Ground state of 20 particles with the image-screened repulsion 1/r − 1/√(r² + 1) in a 2D harmonic trap

20 identical classical particles move in 2 dimensions, each with the energy U = ρ²/2 at distance ρ from the centre. Each of the 190 pairs adds v = 1/r − 1/√(r² + 1), with r the straight-line distance. Enclose the lowest energy E₀ over all configurations.

Bounds, including the cost of any other n, are rounded outwards (lower ones down, upper ones up). Gaps come from the printed bounds.

The tangent in r² at r = 1.86 gives v ≥ 0.14924 − 0.024611r² (rounded outwards). As Σ_pairs r² ≤ 20 Σρ², each particle is left with U − 0.49222ρ² ≥ 0, and E₀ ≥ 28.3. A regular 20-gon at ρ = 1.71 has the distances 0.535, 1.057, 1.553, 2.01, 2.418, 2.767, 3.047, 3.253, 3.378, 3.42. Unrounded, they give v = 0.987, 0.259, 0.103, 0.0521, 0.0314, 0.0215, 0.0164, 0.0136, 0.0122, 0.0118, with U = 1.4621, so E₀ ≤ 59.3.

The best of 600 numerical descents (one mirror line), with its particles grouped by ρ, and with distances and energies from the unrounded positions:
particles | ρ | azimuths φ (°) | nearest r | ΣU | Σv within
1 | 2×10⁻⁵ | – | 0.954 | 1×10⁻¹⁰ | 0
7 | 0.95 to 0.97 | 26 77 128 180 232 283 334 | 0.83 to 0.84 | 3.2286 | 4.2440
12 | 1.82 to 1.92 | 0 30 60 90 120 150 180 210 240 270 300 330 | 0.95 to 0.97 | 20.8993 | 5.1753
Pairs between rows add 2.2399 (1 with 2), 0.7639 (1 with 3), 8.3787 (2 with 3). The total, verified and rounded up, gives E₀ ≤ 44.930.

Let K(x, x′) = Σ_m K_m(ρ, ρ′) cos m(φ − φ′). If each K_m is a positive semidefinite form in a few functions of ρ, then Σ_ij K, with i = j included, is a sum of squares. Subtracting it and sharing the one-body terms among the pairs gives E₀ ≥ 190 min [v − 2K(x, x′) + W(x) + W(x′)] with W = [U − K(x, x)]/19. With functions adapted to the trial configuration above, a semidefinite program picks K at sampled positions, and the minimum is then bounded rigorously on small cells, and far out by the growth of U. Its dual, the relaxed optimum, is a pair distribution that no configuration need have. The table gives its (uncertified) particle count and mean ρ in zones cut midway between the rows above. Gaps are relative to 20a|v′(a)| = 14.1, with a = 0.951 the median nearest distance.
functions for m = 0, 1, … | relaxed optimum | lower bound | gap | seconds
3 2 1 1 1 | 0.45 at 0.17, 13.49 at 1.08, 6.06 at 1.89 | 36.76 | 58% | 6.3
4 3 2 2 1 1 1 | 1.02 at 0.05, 3.84 at 0.76, 15.14 at 1.63 | 41.67 | 23% | 6.0
6 4 4 3 3 2 2 1 1 1 | 1.12 at 0.18, 7.73 at 1, 11.15 at 1.87 | 44.455 | 3.4% | 7.7
7 6 5 5 4 4 4 3 3 2 2 2 1 1 1 | 1.5 at 0.28, 7 at 1.01, 11.5 at 1.88 | 44.846 | 0.60% | 15
10 8 8 7 7 6 6 5 5 4 4 4 3 3 2 2 2 2 1 1 1 | 1.09 at 0.07, 7.02 at 0.97, 11.89 at 1.87 | 44.899 | 0.22% | 18

A harmonic costs nothing on a thin ring where its own sum vanishes. On the trial's largest row, the unrounded angles give Σ_ij cos m(φ − φ′) = 4×10⁻⁸, 0.0005, 5×10⁻⁸, 1×10⁻⁷, 0.02, 2×10⁻⁹, 0.04, 5×10⁻⁸, 5×10⁻⁶, 0.01, 5×10⁻⁶, 143.72, 7×10⁻⁶, 0.03 for m = 1 to 14. Most of the best kernel's gap of 0.031 is lost in passing from sampled positions to whole cells.

The number n of particles with ρ < 0.5 is 1 in the trial and 1.09 in the best kernel's relaxed optimum. Once n is fixed, pairs with two, one or no particles there can have separate minima. For n = 1 a new kernel gives 19 × 0.236243 + 171 × 0.236343 ≥ 44.903. One more kernel is made for n = 0 and one for n = 2 to 20 together (84 s in all), and each n takes the best bound from any kernel, the earlier ones included:
n | E, at least
0 | 45.003
1 | 44.903
2 | 44.932
3 | 44.998
4 to 20 | 45.077
Every ground state thus has n = 1, and any other n costs at least 0.002 more. In all, 44.903 ≤ E₀ ≤ 44.930, a gap of 0.19% against the tangent's 118%.